Anharmonic zero-point energy of the germyl radical

In dimensionless normal coordinates q ∈ ℝ⁶, without rotational and Coriolis terms, model the germyl radical (SMILES [GeH3]) by H = Σωᵢ(pᵢ² + qᵢ²)/2 + V₃ + V₄ + 0.5Σqᵢ⁶, with pᵢ = −i∂ᵢ. In cm⁻¹, ω₁ = 2108 (Ge–H stretch), ω₂ = 2108 (Ge–H stretch), ω₃ = 2062 (Ge–H stretch), ω₄ = 855 (bend), ω₅ = 855 (bend) and ω₆ = 710 (bend), and

V₃ = −80q₁³ − 340(q₁²q₃ + q₂²q₃) + 241q₁q₂² + 88q₂q₄q₅ − 120q₃³ + 62(q₃q₄² + q₃q₅²) + 121q₃q₆² + 40q₄q₅² − 38q₆³,
V₄ = 12(q₁⁴ + q₂⁴) + 25q₁²q₂² + 49(q₁²q₃² + q₂²q₃²) − 14(q₁²q₄² + q₂²q₅²) − 36(q₁²q₅² + q₂²q₄²) − 30(q₁²q₆² + q₂²q₆²) − 69q₁q₂²q₃ + 8.2q₃⁴ − 23(q₃²q₄² + q₃²q₅²) − 28q₃²q₆² + 1.9(q₄⁴ + q₅⁴) + 3.8q₄²q₅² + 5(q₄²q₆² + q₅²q₆²) − 1.3q₆⁴.

These are the leading terms, rounded, of a fit to B3LYP/def2-TZVPP gradients (dropping the other terms can break the symmetry), and the sextic wall is added by hand. Bound the lowest eigenvalue E. All claims are about this model, not about experiment.

Bounds, including any figure marked "at least", are rounded outwards (lower ones down, upper ones up), and the threshold for t is rounded up. Widths and percentages come from the printed numbers.

The wall is needed. Without it, the potential along q = t(0, 0, 0, 0, 0, 1) is 355t² − 38t³ − 1.3t⁴, negative beyond t = 7.45, so a wave packet moved out there has arbitrarily low energy.

The harmonic ground state has energy 4349, plus ¾(24 + 8.2 + 3.8 − 1.3) + ¼(25 + 98 − 28 − 72 − 60 − 46 − 28 + 3.8 + 10) = 1.725 from V₄ and 5.625 from the wall. So E ≤ 4356.35. At second order, V₃'s mean slopes lower this by 0.5²/4216 + 397.5²/4124 + 20²/1710 + 57²/1420 = 40.84, and its three-quantum states by 16.49 (4.60 from q₁²q₃). The result, 4299.02, is no bound.

For polynomials Wᵢ(q), ‖(∂ᵢ + Wᵢ)ψ‖² ≥ 0 says that pᵢ² ≥ ∂ᵢWᵢ − Wᵢ². So E ≥ L if the potential plus Σωᵢ(∂ᵢWᵢ − Wᵢ²)/2 − L is a sum of squares. A semidefinite program finds W and Gram matrices of sizes 50 and 34, which are then made exact and checked. The slack is the distance from L to the best upper bound, 4299.73, relative to the 56.6 by which the harmonic state lies above that.

terms in Wᵢ | coefficients | L | slack | time
linear | 24 | 1562.6 | 4840% | 1.6 s
linear, and qᵢ², qᵢ³ | 34 | 1911.6 | 4220% | 1.4 s
any quadratic (without qᵢ³) | 92 | 2970.9 | 2350% | 1.4 s
cubic in qᵢ and one other mode | 132 | 4248.1 | 91% | 1.4 s
any cubic | 268 | 4286.6 | 23% | 3.6 s

Ritz's method gives E ≤ 4315.71 with up to 2 quanta (28 states), 4299.95 with up to 4 quanta (210 states), 4299.75 with up to 6 quanta (924 states) and 4299.73 with up to 10 quanta (8008 states).

The last certificate's largest terms are

W₁ ≈ 0.993q₁ − 0.1q₁q₃ − 0.04q₁² + 0.02q₂²
W₂ ≈ 0.996q₂ − 0.108q₂q₃ + 0.091q₁q₂ + 0.027q₄q₅
W₃ ≈ 0.995q₃ − 0.136 − 0.059q₁² − 0.057q₃²
W₄ ≈ 0.989q₄ + 0.04q₃q₄ − 0.023q₂²q₄ + 0.018q₅²
W₅ ≈ 0.988q₅ + 0.037q₃q₅ + 0.028q₄q₅ + 0.022q₂q₄
W₆ ≈ 0.968q₆ + 0.077q₃q₆ − 0.06 − 0.057q₆²

To first order, −340q₁²q₃ calls for 2·(−340)/6278 = −0.11 as the coefficient of q₁q₃ in W₁; the optimum has −0.10. The dual program is a relaxation: it minimizes the energy over moments of q that obey just these inequalities. The next table gives the fall in L when one Wᵢ alone is kept linear, and uncertified moments for linear W / cubic W / the best Ritz state.

mode | loss | ⟨q⟩ | ⟨q²⟩ | ⟨q⁴⟩
1 (2108) | 390 | 4.753 / 0.008 / 0.005 | 27.009 / 0.544 / 0.515 | 834.61 / 1.48 / 0.80
2 (2108) | 590 | 0 | 26.094 / 0.540 / 0.514 | 779.92 / 1.38 / 0.79
3 (2062) | 300 | 4.510 / 0.199 / 0.191 | 24.181 / 0.579 / 0.552 | 662.25 / 1.42 / 0.93
4 (855) | 150 | −4.583 / −0.029 / −0.025 | 26.126 / 0.533 / 0.508 | 781.40 / 1.47 / 0.77
5 (855) | 160 | 0 | 27.182 / 0.535 / 0.509 | 847.04 / 1.54 / 0.77
6 (710) | 95 | 5.142 / 0.097 / 0.092 | 30.072 / 0.568 / 0.536 | 1009.04 / 1.82 / 0.88

Of the first row's slack, the second row (one-mode terms) removes 13%, and the fourth (those and pairs of modes) 98.1%. For this model of the germyl radical, 4286.6 ≤ E ≤ 4299.73, a width of 0.31% of E. The harmonic value 4349 is too high by at least 49, and the second-order one is not excluded. With the wall raised from 0.5, the same methods give [4299, 4313] (width 14) at 1.5 and [4326, 4353] (width 27) at 5.

Gaps and ratios use the printed bounds unless stated. Intermediate decimals and uncertified values are each rounded from full precision, but the second-order result uses the printed terms. The final lower bound is the row 'any cubic', and needs its whole certificate, not just the terms printed.